Local energies for two electrons on a triangle with a tail

The bonds ⟨ij⟩ are 1–2, 1–3, 2–3, 3–4. An up and a down electron hop with amplitude −t, and have energy U on the same site and V on bonded sites. Enclose the lowest eigenvalue E₀ for
  (a) t = 2 on 1–2 and 1 elsewhere; U = 6; V = 0
  (b) t = 1 on 1–2 and 2 elsewhere; U = 4; V = 1
  (c) t = 3; U = 12; V = 1

Bounds are rounded outwards (lower ones down, upper ones up). Percentages come from the rounded numbers as printed.

(a) Let ψ depend on the particles' sites, in the order named. No off-diagonal element is positive, so by Perron–Frobenius some ground state is nonnegative and has every symmetry. Up to the site permutation (1 2), and exchanging the electrons, the amplitudes (with their weights) are ψ₁ on [1,1] (2), ψ₂ on [1,2] (2), ψ₃ on [1,3] (4), ψ₄ on [1,4] (4), ψ₅ on [3,3] (1), ψ₆ on [3,4] (2), ψ₇ on [4,4] (1). The weight w counts the configurations that share an amplitude. H is symmetric for the squared norm Σ wψ², and ⟨H⟩ = Σ wψ(Hψ)/Σ wψ². On the amplitudes, H acts as
  (Hψ)₁ = 6ψ₁ − 4ψ₂ − 2ψ₃
  (Hψ)₂ = −4ψ₁ − 2ψ₃
  (Hψ)₃ = −ψ₁ − ψ₂ − 2ψ₃ − ψ₄ − ψ₅
  (Hψ)₄ = −ψ₃ − 2ψ₄ − ψ₆
  (Hψ)₅ = −4ψ₃ + 6ψ₅ − 2ψ₆
  (Hψ)₆ = −2ψ₄ − ψ₅ − ψ₇
  (Hψ)₇ = −2ψ₆ + 6ψ₇
The row sums are 0, −6, −6, −4, 0, −4, 4, so E₀ ≥ −6 (Gershgorin).

For any positive ψ, the lowest level is a weighted average of the entry-by-entry ratios Hψ/ψ, as the overlap of ψ with that nonnegative ground state shows. So the least ratio is a lower bound (Barta), while ⟨H⟩ is an upper bound. ψ = (3, 5, 5, 3, 3, 3, 1) gives Hψ = (−12, −22, −24, −14, −8, −10, 0), with ratios of about −4, −4.4, −4.8, −4.67, −2.67, −3.33, 0. The least gives E₀ ≥ −24/5 = −4.8, and ⟨H⟩ = (−72 − 220 − 480 − 168 − 24 − 60)/(18 + 50 + 100 + 36 + 9 + 18 + 1) = −128/29 ≤ −4.4137.

ψ = (11, 19, 20, 11, 10, 8, 2) gives Hψ = (−50, −84, −91, −50, −36, −34, −4), with ratios of about −4.55, −4.42, −4.55, −4.55, −3.6, −4.25, −2. The least gives E₀ ≥ −4.55, and ⟨H⟩ = (−1100 − 3192 − 7280 − 2200 − 360 − 544 − 8)/(242 + 722 + 1600 + 484 + 100 + 128 + 4) = −3671/820 ≤ −4.4768.

ψ = (45, 77, 82, 45, 37, 30, 6) gives Hψ = (−202, −344, −368, −202, −166, −133, −24), with ratios of about −4.49, −4.47, −4.49, −4.49, −4.49, −4.43, −4. The least gives E₀ ≥ −202/45 ≥ −4.4889, and ⟨H⟩ = (−18180 − 52976 − 120704 − 36360 − 6142 − 7980 − 144)/(4050 + 11858 + 26896 + 8100 + 1369 + 1800 + 36) ≤ −4.4814.

Hence −4.4889 ≤ E₀ ≤ −4.4814, a gap of 0.17% of the trial energy's depth below the best unsymmetrized configuration (at 0). Numerically (uncertified) E₀ ≈ −4.48149, so the lower bound has 99% of the slack.

(b) Now
  (Hψ)₁ = 4ψ₁ − 2ψ₂ − 4ψ₃
  (Hψ)₂ = −2ψ₁ + ψ₂ − 4ψ₃
  (Hψ)₃ = −2ψ₁ − 2ψ₂ − 2ψ₄ − 2ψ₅
  (Hψ)₄ = −2ψ₃ − ψ₄ − 2ψ₆
  (Hψ)₅ = −8ψ₃ + 4ψ₅ − 4ψ₆
  (Hψ)₆ = −4ψ₄ − 2ψ₅ + ψ₆ − 2ψ₇
  (Hψ)₇ = −4ψ₆ + 4ψ₇
The row sums are −2, −5, −8, −5, −8, −7, 0, so E₀ ≥ −8.

ψ = (3, 4, 5, 4, 6, 5, 2) gives Hψ = (−16, −22, −34, −24, −36, −27, −12), with ratios of about −5.33, −5.5, −6.8, −6, −6, −5.4, −6. The least gives E₀ ≥ −34/5 = −6.8, and ⟨H⟩ = (−96 − 176 − 680 − 384 − 216 − 270 − 24)/(18 + 32 + 100 + 64 + 36 + 50 + 4) = −923/152 ≤ −6.0723.

ψ = (9, 12, 17, 12, 19, 14, 6) gives Hψ = (−56, −74, −104, −74, −116, −84, −32), with ratios of about −6.22, −6.17, −6.12, −6.17, −6.11, −6, −5.33. The least gives E₀ ≥ −56/9 ≥ −6.2223, and ⟨H⟩ = (−1008 − 1776 − 7072 − 3552 − 2204 − 2352 − 192)/(162 + 288 + 1156 + 576 + 361 + 392 + 36) ≤ −6.1110.

ψ = (36, 48, 67, 47, 74, 53, 21) gives Hψ = (−220, −292, −410, −287, −452, −325, −128), with ratios of about −6.11, −6.08, −6.12, −6.11, −6.11, −6.13, −6.10. The least gives E₀ ≥ −325/53 ≥ −6.1321, and ⟨H⟩ = (−15840 − 28032 − 109880 − 53956 − 33448 − 34450 − 2688)/(2592 + 4608 + 17956 + 8836 + 5476 + 5618 + 441) ≤ −6.1127.

Hence −6.1321 ≤ E₀ ≤ −6.1127, a gap of 0.32% of the trial energy's depth below the best unsymmetrized configuration (at 0). Numerically E₀ ≈ −6.11274, so the lower bound has over 99% of the slack.

(c) Now
  (Hψ)₁ = 12ψ₁ − 6ψ₂ − 6ψ₃
  (Hψ)₂ = −6ψ₁ + ψ₂ − 6ψ₃
  (Hψ)₃ = −3ψ₁ − 3ψ₂ − 2ψ₃ − 3ψ₄ − 3ψ₅
  (Hψ)₄ = −3ψ₃ − 3ψ₄ − 3ψ₆
  (Hψ)₅ = −12ψ₃ + 12ψ₅ − 6ψ₆
  (Hψ)₆ = −6ψ₄ − 3ψ₅ + ψ₆ − 3ψ₇
  (Hψ)₇ = −6ψ₆ + 12ψ₇
The row sums are 0, −11, −14, −9, −6, −11, 6, so E₀ ≥ −14.

ψ = (3, 5, 6, 4, 5, 4, 2) gives Hψ = (−30, −49, −63, −42, −36, −41, 0), with ratios −10, −9.8, −10.5, −10.5, −7.2, −10.25, 0. The least gives E₀ ≥ −21/2 = −10.5, and ⟨H⟩ = (−180 − 490 − 1512 − 672 − 180 − 328)/(18 + 50 + 144 + 64 + 25 + 32 + 4) = −3362/337 ≤ −9.9762.

ψ = (8, 13, 16, 11, 12, 10, 3) gives Hψ = (−78, −131, −164, −111, −108, −101, −24), with ratios of about −9.75, −10.08, −10.25, −10.09, −9, −10.1, −8. The least gives E₀ ≥ −41/4 = −10.25, and ⟨H⟩ = (−1248 − 3406 − 10496 − 4884 − 1296 − 2020 − 72)/(128 + 338 + 1024 + 484 + 144 + 200 + 9) ≤ −10.0653.

ψ = (34, 56, 69, 47, 49, 42, 12) gives Hψ = (−342, −562, −696, −474, −492, −423, −108), with ratios of about −10.06, −10.04, −10.09, −10.09, −10.04, −10.07, −9. The least gives E₀ ≥ −232/23 ≥ −10.0870, and ⟨H⟩ = (−23256 − 62944 − 192096 − 89112 − 24108 − 35532 − 1296)/(2312 + 6272 + 19044 + 8836 + 2401 + 3528 + 144) ≤ −10.0699.

Hence −10.0870 ≤ E₀ ≤ −10.0699, a gap of 0.17% of the trial energy's depth below the best unsymmetrized configuration (at 0). Numerically E₀ ≈ −10.0701, so the lower bound has 99% of the slack.